A wire with nine sharp bends

A hard-walled strip of width 1 has mitred corners. Its centre line comes from infinity, turns 45° left at A, runs 3, turns 60° left at B, runs 3.5, turns 105° right at C, runs 2, turns 120° left at D, runs 2, turns 75° right at E, runs 1, turns 30° left at F, runs 2, turns 105° left at G, runs 1, turns 30° right at H, runs 0.5, turns 45° right at I, and goes on for ever. Bound the eigenvalues λₙ of −∇² below the continuum's edge π².

Bounds are rounded outwards (lower ones down, upper ones up). Gaps and binding energies come from the printed numbers.

A 60° sector of radius 2 fits into the outer corner at D, out to the inner corner. The first zero of J₃ is below 6.381, so λ₁ ≤ (6.381/2)² ≤ 10.18, too high to show binding.

Let the two leads start 1/4 beyond the first and last inner corners. Cut each lead off. A hard wall at the cut raises the levels. A Robin wall with the coefficient κ = √(t − ε), where t is that lead's threshold, can only lower any level that lies below the energy ε. With ε at the edge, finite elements (Lehmann–Goerisch from below, Ritz from above) bracket the count:

lead kept, in widths | Robin levels ≥ | hard levels ≤ | count | time
0 | 7.696, 8.458, 9.079, 9.644, 9.948 | 7.698, 8.658, 9.086, 9.821, 10.05 | 4 | 1.0 s
1/2 | 7.696, 8.524, 9.080, 9.677, 9.943 | 7.698, 8.589, 9.084, 9.796, 10.03 | 4 | 1.0 s
3/2 | 7.696, 8.552, 9.081, 9.706, 9.933 | 7.698, 8.560, 9.083, 9.763, 9.998 | 4 | 1.1 s

Putting ε at each level gives the lower bounds below, and trial tails that decay at the rate κ give the upper ones. Binding is the edge minus the upper bound.

n | κ | lower | upper | binding/edge | gap/binding
1 | 1.473 | 7.69645 | 7.69746 | 22.0% | 0.046%
2 | 1.145 | 8.55586 | 8.55623 | 13.3% | 0.028%
3 | 0.887 | 9.08163 | 9.08252 | 7.97% | 0.11%
4 | 0.3714 | 9.73151 | 9.73155 | 1.40% | 0.029%

So exactly four levels lie below the edge. By the same method, a lone bend has its lowest level in [9.8597, 9.8599] at 30°, [9.8208, 9.8210] at 45°, [9.7195, 9.7199] at 60°, [9.5159, 9.5166] at 75°, [8.6429, 8.6454] at 105° and [7.9131, 7.9186] at 120°. So by the upper bounds λ₁ binds 1.11 times as strongly as the sharpest bend alone. The table gives the trial probabilities (uncertified).

n | AB | BC | CD | DE | EF | FG | GH | HI | both ends
1 | <0.1% | 8.5% | 51.4% | 38.9% | 1.1% | 0.1% | <0.1% | <0.1% | <0.1%
2 | <0.1% | 0.2% | 0.2% | 0.3% | 1.3% | 45.4% | 40.3% | 7.4% | 4.9%
3 | 0.5% | 48.4% | 27.7% | 18.2% | 3.8% | 0.7% | 0.5% | 0.1% | 0.1%
4 | 53.4% | 22.7% | 0.9% | 1.0% | 1.2% | 0.3% | 0.1% | <0.1% | 20.4%